Anticommuting sets for a compass model on an infinite decorated chain of three sites per cell

Each site has a spin ½ with Pauli matrices X, Y, Z, and a string is a product of these. H is the sum of h over all shifts of the site numbers by multiples of 3. Enclose the ground-state energy per cell, e₀, for
  (a) h = Y₁Y₂ + Z₁Z₄ + X₁X₅ + Z₂Z₃ + Z₂Z₅ + X₃X₆
  (b) h = Z₁Z₂ − X₁X₄ − Y₁Y₅ − Z₂Z₃ + X₂X₅ − X₃X₆
  (c) h = 2Y₁Y₂ + Z₁Z₄ + X₁X₅ + Z₂Z₃ + X₂X₅ + X₃X₆

Bounds are rounded outwards (lower ones down, upper ones up). Percentages come from the rounded numbers as printed.

(a) Giving each term its own lowest eigenvalue, e₀ ≥ −6. After averaging the state over shifts, a string and its shifts have the same mean. These terms anticommute:
  Y₁Y₂ with Z₁Z₄, X₁X₅, Z₂Z₃, Z₂Z₅
  Z₁Z₄ with X₁X₅, Y₄Y₅, X₄X₈
  X₁X₅ with Z₂Z₅, Y₄Y₅, Z₅Z₆, Z₅Z₈
  Z₂Z₃ with X₃X₆
  Z₂Z₅ with Y₄Y₅
  X₃X₆ with Z₅Z₆
A sum Σ aP of mutually anticommuting strings squares to Σ a², so it is at least −√(Σ a²). Splitting the terms into such groups,
  Y₁Y₂ + Z₁Z₄ + X₁X₅ ≥ −√(1 + 1 + 1) = −√3
  Z₂Z₃ + X₃X₆ ≥ −√(1 + 1) = −√2
  Z₂Z₅ ≥ −1
and e₀ ≥ −1 − √2 − √3 ≥ −4.1463.

Putting a = ⟨P⟩ gives Σ⟨P⟩² ≤ 1 on any such set. These inequalities can be added with weights, even where the sets overlap. The weighted sets
  5 × {Y₁Y₂, Z₁Z₄, X₁X₅}
  5 × {Y₁Y₂, X₁X₅, Z₂Z₅}
  6 × {Z₂Z₃, X₃X₆}
add up to 10⟨Y₁Y₂⟩² + 5⟨Z₁Z₄⟩² + 10⟨X₁X₅⟩² + 6⟨Z₂Z₃⟩² + 5⟨Z₂Z₅⟩² + 6⟨X₃X₆⟩² ≤ 16. By Cauchy–Schwarz, with each squared coupling divided by its coefficient in that sum,
  ⟨h⟩² ≤ 16·(1/10 + 1/5 + 1/10 + 1/6 + 1/5 + 1/6) = 224/15,
so e₀ ≥ −3.8644.

For an upper bound, take these blocks side by side (unnormalized, with Z = 1 on ↑), repeated every six sites:
  3|↓↑↑⟩ − 6|↓↑↓⟩ + 2|↓↓↑⟩ − 3|↓↓↓⟩ on sites 2, 3 and 6, with ⟨X₂⟩ = ⟨Y₂⟩ = 0, ⟨Z₂⟩ = −1, ⟨X₃⟩ = 24/29, ⟨X₆⟩ = −24/29, ⟨Z₆⟩ = ⟨Z₂Z₃⟩ = −16/29, ⟨X₃X₆⟩ = −21/29
  7|↓↑↑⟩ − |↓↓↓⟩ on sites 4, 7 and 11, with ⟨X₄⟩ = ⟨Y₄⟩ = ⟨Y₇⟩ = ⟨Y₁₁⟩ = 0, ⟨Z₄⟩ = −1, ⟨Z₇⟩ = ⟨Z₁₁⟩ = 24/25, ⟨Z₄Z₇⟩ = −24/25, ⟨X₇X₁₁⟩ = −7/25
A term's mean is the product of its parts' means in the blocks. The terms of h and of its shift by 3 give e₀ ≤ [(24/25)·(−1) − 7/25 − 16/29 + (−1)·(24/25) − 21/29 − 24/25 + (24/25)·(−16/29) + (24/25)·(−1) + (−24/29)·(24/29)]/2 ≤ −3.3052.

Hence −3.8644 ≤ e₀ ≤ −3.3052, a gap of 17% of the trial energy's depth below the spectrum's mean (at 0). A ring of 12 sites gives −3.535 (uncertified).

(b) Term by term, e₀ ≥ −6. These terms anticommute:
  Z₁Z₂ with X₁X₄, Y₁Y₅, X₂X₅
  X₁X₄ with Y₁Y₅, Z₄Z₅, Y₄Y₈
  Y₁Y₅ with X₂X₅, Z₄Z₅, Z₅Z₆, X₅X₈
  Z₂Z₃ with X₂X₅, X₃X₆
  X₂X₅ with Z₄Z₅, Z₅Z₆
  X₃X₆ with Z₅Z₆
Grouping the terms,
  Z₁Z₂ − X₁X₄ ≥ −√(1 + 1) = −√2
  X₂X₅ − Y₁Y₅ − Z₅Z₆ ≥ −√(1 + 1 + 1) = −√3
  −X₃X₆ ≥ −1
and e₀ ≥ −1 − √2 − √3 ≥ −4.1463.

The weighted sets
  2 × {Z₁Z₂, X₁X₄, Y₁Y₅}
  1 × {Z₁Z₂, Y₁Y₅, X₂X₅}
  2 × {Z₂Z₃, X₃X₆}
  1 × {Y₁Y₅, X₂X₅, Z₅Z₆}
add up to 3⟨Z₁Z₂⟩² + 2⟨X₁X₄⟩² + 4⟨Y₁Y₅⟩² + 3⟨Z₂Z₃⟩² + 2⟨X₂X₅⟩² + 2⟨X₃X₆⟩² ≤ 6. By Cauchy–Schwarz,
  ⟨h⟩² ≤ 6·(1/3 + 1/2 + 1/4 + 1/3 + 1/2 + 1/2) = 29/2,
so e₀ ≥ −√58/2 ≥ −3.8079.

For an upper bound, take these blocks side by side, repeated every six sites:
  4|↑↑↑⟩ + 4|↑↑↓⟩ + 3|↑↓↑⟩ + 3|↑↓↓⟩ + 3|↓↑↑⟩ + 3|↓↑↓⟩ + 4|↓↓↑⟩ + 4|↓↓↓⟩ on sites 2, 3 and 6, with ⟨X₂⟩ = ⟨X₃⟩ = ⟨X₃X₆⟩ = 24/25, ⟨Y₂⟩ = ⟨Z₂⟩ = ⟨Z₆⟩ = 0, ⟨X₆⟩ = 1, ⟨Z₂Z₃⟩ = 7/25
  3|↑↑↑⟩ − 4|↑↑↓⟩ − 4|↑↓↑⟩ + 3|↑↓↓⟩ − 3|↓↑↑⟩ + 4|↓↑↓⟩ + 4|↓↓↑⟩ − 3|↓↓↓⟩ on sites 4, 7 and 11, with ⟨X₄⟩ = −1, ⟨Y₄⟩ = ⟨Z₄⟩ = ⟨Z₇⟩ = ⟨Z₁₁⟩ = 0, ⟨X₇⟩ = ⟨X₁₁⟩ = −24/25, ⟨X₄X₇⟩ = 24/25, ⟨Y₇Y₁₁⟩ = 7/25
The terms of h and of its shift by 3 give e₀ ≤ [−(−24/25)·(−1) − 7/25 − 7/25 + (24/25)·(−24/25) − 24/25 − 24/25 + (−24/25)·(24/25) − 24/25]/2 = −3.1216.

Hence −3.8079 ≤ e₀ ≤ −3.1216, a gap of 22% of the trial energy's depth below the spectrum's mean (at 0). A ring of 12 sites gives −3.408.

(c) Term by term, e₀ ≥ −7. These terms anticommute:
  Y₁Y₂ with Z₁Z₄, X₁X₅, Z₂Z₃, X₂X₅
  Z₁Z₄ with X₁X₅, Y₄Y₅, X₄X₈
  X₁X₅ with Y₄Y₅, Z₅Z₆
  Z₂Z₃ with X₂X₅, X₃X₆
  X₂X₅ with Y₄Y₅, Z₅Z₆
  X₃X₆ with Z₅Z₆
Grouping the terms,
  2Y₁Y₂ + Z₂Z₃ + X₂X₅ ≥ −√(4 + 1 + 1) = −√6
  Z₁Z₄ + X₁X₅ ≥ −√(1 + 1) = −√2
  X₃X₆ ≥ −1
and e₀ ≥ −1 − √2 − √6 ≥ −4.8638.

The weighted sets
  5 × {Y₁Y₂, Z₁Z₄, X₁X₅}
  4 × {Y₁Y₂, Z₂Z₃, X₂X₅}
  3 × {Z₂Z₃, X₃X₆}
add up to 9⟨Y₁Y₂⟩² + 5⟨Z₁Z₄⟩² + 5⟨X₁X₅⟩² + 7⟨Z₂Z₃⟩² + 4⟨X₂X₅⟩² + 3⟨X₃X₆⟩² ≤ 12. By Cauchy–Schwarz,
  ⟨h⟩² ≤ 12·(4/9 + 1/5 + 1/5 + 1/7 + 1/4 + 1/3) = 1979/105,
so e₀ ≥ −4.3414.

For an upper bound, take these blocks side by side, repeated every six sites:
  3|↑↑↑⟩ − 3|↑↑↓⟩ − 5|↓↑↑⟩ + 6|↓↑↓⟩ + 7|↓↓↑⟩ − 6|↓↓↓⟩ on sites 1, 2 and 3, with ⟨X₁⟩ = −33/82, ⟨Z₁⟩ = −32/41, ⟨X₂⟩ = −71/82, ⟨X₃⟩ = −81/82, ⟨Y₁Y₂⟩ = −39/82, ⟨Z₂Z₃⟩ = −6/41
  6|↑↑↑⟩ + 7|↑↑↓⟩ + 6|↑↓↑⟩ + 5|↑↓↓⟩ + 3|↓↓↑⟩ + 3|↓↓↓⟩ on sites 4, 5 and 6, with ⟨X₄⟩ = 33/82, ⟨Z₄⟩ = 32/41, ⟨X₅⟩ = 71/82, ⟨X₆⟩ = 81/82, ⟨Y₄Y₅⟩ = −39/82, ⟨Z₅Z₆⟩ = −6/41
The terms of h and of its shift by 3 give e₀ ≤ [2·(−39/82) + (−32/41)·(32/41) + (−33/82)·(71/82) − 6/41 + (−71/82)·(71/82) + (−81/82)·(81/82) + 2·(−39/82) + (32/41)·(−32/41) + (33/82)·(−71/82) − 6/41 + (71/82)·(−71/82) + (81/82)·(−81/82)]/2 ≤ −3.7806.

Hence −4.3414 ≤ e₀ ≤ −3.7806, a gap of 15% of the trial energy's depth below the spectrum's mean (at 0). A ring of 12 sites gives −3.940.